Ground-state bootstrap of a soft mode with two components

On the whole of ℝ², with ħ = 1, H = ½(p_x² + p_y²) + V and
  V = −0.5(x² + y²) − 0.1(x² + y²)² + 0.5x²y² + 0.25(x² + y²)³ − 0.25x² + xy.
Bound the ground energy E₀ on both sides.

Bounds, including derived ones, are rounded outwards (lower ones down, upper ones up). Widths and growth factors come from the printed numbers, and keep two significant digits.

Expanded, V = 0.25x⁶ + 0.75x⁴y² + 0.75x²y⁴ + 0.25y⁶ − 0.1x⁴ + 0.3x²y² − 0.1y⁴ − 0.75x² + xy − 0.5y². The ground state is invariant under (x, y) → (−x, −y). The partial derivatives of V are
  V_x = 1.5x⁵ + 3x³y² + 1.5xy⁴ − 0.4x³ + 0.6xy² − 1.5x + y
  V_y = 1.5x⁴y + 3x²y³ + 1.5y⁵ + 0.6x²y − 0.4y³ + x − y
Stationarity, ⟨[H, O]⟩ = 0, gives
  O = xp_x: ⟨p_x²⟩ = 1.5⟨x⁶⟩ + 3⟨x⁴y²⟩ + 1.5⟨x²y⁴⟩ − 0.4⟨x⁴⟩ + 0.6⟨x²y²⟩ − 1.5⟨x²⟩ + ⟨xy⟩
  O = yp_y: ⟨p_y²⟩ = 1.5⟨x⁴y²⟩ + 3⟨x²y⁴⟩ + 1.5⟨y⁶⟩ + 0.6⟨x²y²⟩ − 0.4⟨y⁴⟩ + ⟨xy⟩ − ⟨y²⟩
  O = xp_y − yp_x: ⟨x³y⟩ − ⟨xy³⟩ + ⟨x²⟩ + 0.5⟨xy⟩ − ⟨y²⟩ = 0
So E₀ = ⟨ε⟩, with ε = x⁶ + 3x⁴y² + 3x²y⁴ + y⁶ − 0.3x⁴ + 0.9x²y² − 0.3y⁴ − 1.5x² + 2xy − y².

Every state has ⟨O†O⟩ ≥ 0, and the ground state also has ⟨O†[H, O]⟩ ≥ 0, as O cannot lower its energy. For O = ∂_x + W, with a polynomial W, these are ⟨P⟩ ≥ 0 and ⟨N⟩ ≥ 0, where
  P = xV_x + W² − W_x, N = ½V_xx − 2WV_x + 0.5|∇W|², and likewise in the other variables.

From below:
  O = ∂_x + 0.42x + 0.47y + 0.54x³ − 0.05x²y + 0.71xy² − 0.16y³: P₁ = 1.7916x⁶ − 0.054x⁵y + 3.7693x⁴y² − 0.2438x³y³ + 2.0201x²y⁴ − 0.2272xy⁵ + 0.0256y⁶ + 0.0536x⁴ + 0.4656x³y + 1.1494x²y² + 0.533xy³ − 0.1504y⁴ − 2.9436x² + 1.4948xy − 0.4891y² − 0.42
  O = ∂_y + 0.51x + 0.67y − 0.19x³ + 0.63x²y − 0.08xy² + 0.46y³: P₂ = 0.0361x⁶ − 0.2394x⁵y + 1.9273x⁴y² − 0.2756x³y³ + 3.586x²y⁴ − 0.0736xy⁵ + 1.7116y⁶ − 0.1938x⁴ + 0.388x³y + 1.3626x²y² + 0.362xy³ + 0.2164y⁴ − 0.3699x² + 1.8434xy − 1.9311y² − 0.67
  ε − 0.498P₁ − 0.498P₂ = 0.0898054x⁶ + 0.1461132x⁵y + 0.1630932x⁴y² + 0.2586612x³y³ + 0.2081622x²y⁴ + 0.1497984xy⁵ + 0.1348744y⁶ − 0.2301804x⁴ − 0.4250928x³y − 0.350976x²y² − 0.44571xy³ − 0.332868y⁴ + 0.150123x² + 0.3375764xy + 0.2052596y² + 0.54282
This equals 0.537 + Σ vᵀGv, where the positive pivots of G's Gaussian elimination show that it is a sum of squares:
  v = (y², x², 1), G = [0.003332, 0.002502, −0.0034202; 0.002502, 0.0028196, −0.0034385; −0.0034202, −0.0034385, 0.00582], pivots ≈ 0.0033, 9.4×10⁻⁴, 0.0015
  v = (y³, xy², x²y, x³, y, x), G = [0.1348744, 0.0748992, 0.07949, 0.08908, −0.1681, −0.1305; 0.0748992, 0.0491822, 0.0402506, 0.04834, −0.092355, −0.07329; 0.07949, 0.0402506, 0.0664132, 0.0730566, −0.1047, −0.09504; 0.08908, 0.04834, 0.0730566, 0.0898054, −0.1175064, −0.1165; −0.1681, −0.092355, −0.1047, −0.1175064, 0.2121, 0.1687882; −0.1305, −0.07329, −0.09504, −0.1165, 0.1687882, 0.157], pivots ≈ 0.13, 0.0076, 0.018, 0.0081, 9.4×10⁻⁴, 2.1×10⁻⁴
Hence E₀ ≥ 0.537.

From above:
  O = ∂_x + 2.9x + 0.2y + 0.1y³: N₃ = −0.3x⁵y³ − 0.6x³y⁵ − 0.3xy⁷ − 8.7x⁶ − 0.6x⁵y − 17.4x⁴y² − 1.12x³y³ − 8.7x²y⁴ − 0.72xy⁵ + 6.07x⁴ + 0.16x³y + 1.02x²y² + 0.06xy³ + 0.595y⁴ + 8.1x² − 5.2xy − 0.04y² + 3.475
  O = ∂_y + 0.2x + 2.9y − 0.1xy²: N₄ = 0.3x⁵y³ + 0.6x³y⁵ + 0.3xy⁷ − 0.6x⁵y − 8.7x⁴y² − 1.08x³y³ − 17.4x²y⁴ − 0.68xy⁵ − 8.7y⁶ + 0.75x⁴ − 0.24x³y + 1.24x²y² − 0.04xy³ + 6.075y⁴ − 0.1x² − 5.98xy + 5.18y² + 3.725
  −ε − 0.15N₃ − 0.15N₄ = 0.305x⁶ + 0.18x⁵y + 0.915x⁴y² + 0.33x³y³ + 0.915x²y⁴ + 0.21xy⁵ + 0.305y⁶ − 0.723x⁴ + 0.012x³y − 1.239x²y² − 0.003xy³ − 0.7005y⁴ + 0.3x² − 0.323xy + 0.229y² − 1.08
This equals −1.33 + Σ vᵀGv:
  v = (y², x², 1), G = [0.1035, 0.1015, −0.154; 0.1015, 0.117, −0.154; −0.154, −0.154, 0.25], pivots ≈ 0.10, 0.017, 0.020
  v = (y³, xy², x²y, x³, y, x), G = [0.305, 0.105, 0.248, −0.085, −0.402, 0.118; 0.105, 0.419, 0.25, 0.262, −0.1195, −0.389; 0.248, 0.25, 0.391, 0.09, −0.332, −0.108; −0.085, 0.262, 0.09, 0.305, 0.114, −0.42; −0.402, −0.1195, −0.332, 0.114, 0.537, −0.1615; 0.118, −0.389, −0.108, −0.42, −0.1615, 0.608], pivots ≈ 0.31, 0.38, 0.12, 0.050, 0.0033, 0.013
Hence E₀ ≤ 1.33.

Give weight 1 to x and y and weight 3 to each momentum. Both conditions, for all O up to a total weight, and stationarity, for products of two such O, form a semidefinite program in the moments. Its least and greatest ⟨H⟩ bound E₀, and its duals are checked exactly. The width between the bounds is relative to the zero-point energy, E₀ − min V ≈ 1.51.

constraints | free moments | lower | upper | width | seconds
⟨V⟩ with position moments only | 15 | −0.9227 | none | — | 0.02
weight 3, without ⟨O†[H, O]⟩ ≥ 0 | 14 | 0.542 | none | — | 0.03
weight 3 (12 operators) | 19 | 0.542 | 1.10 | 0.37 | 0.05
weight 4 (21 operators) | 34 | 0.566 | 0.612 | 0.030 | 0.1
weight 5 (33 operators) | 52 | 0.58508 | 0.5918 | 0.0045 | 0.4
weight 6 (51 operators) | 70 | 0.585808 | 0.585908 | 6.6×10⁻⁵ | 1
weight 7 (75 operators) | 97 | 0.58583954 | 0.58583967 | 8.6×10⁻⁸ | 4

Trial states give E₀ ≤ 0.663 (Hartree product) and E₀ ≤ 0.58583959 (44 oscillator states a variable). The bootstrap's upper bound passes the first at weight 4.

With constraints left out at weight 5, each bound's distance from the opposite end of the best interval, [0.58583954, 0.58583959], grows by the factor in brackets:

restriction | lower | upper
momenta appear in no product | 0.5805 (×7.0) | 1.08 (×83)
no O above weight 3 mixes variables | 0.575 (×14) | 0.83 (×41)
⟨O†O⟩ only without momenta | −0.08 (×880) | 0.78 (×33)
⟨O†O⟩ only to weight 4 | 0.569 (×22) | 0.608 (×3.7)
no O of weight 5 acts on y | 0.574 (×16) | 0.612 (×4.4)

The same constraints bound other means. The further columns are uncertified.

mean of | certified at weight 5 | a loose optimum at weight 3, without ⟨O†[H, O]⟩ ≥ 0 | Hartree product state
x² | [0.4190, 0.4260] | 0.4168 | 0.39
y² | [0.3744, 0.3795] | 0.38 | 0.34
xy | [−0.0845, −0.0777] | −0.075 | 0 within 10⁻⁴
x⁴ | [0.4349, 0.4442] | 0.4931 | 0.37
p_x² | [0.711, 0.723] | 0.69 | 0.70

The loose optimum has ⟨x⁴⟩/⟨x²⟩² = 2.84, while the true ratio is in [2.39, 2.54]. The covariance of x and y is in [−0.0845, −0.0777], so they are anticorrelated. O = x − 0.67y − 0.1x³ + 0.11x²y − 0.15xy² has zero mean, ⟨O[H, O]⟩ ≤ 0.5292 and ⟨O²⟩ ≥ 0.5257, so E₁ − E₀ ≤ 1.007 (diagonalization gives 0.979).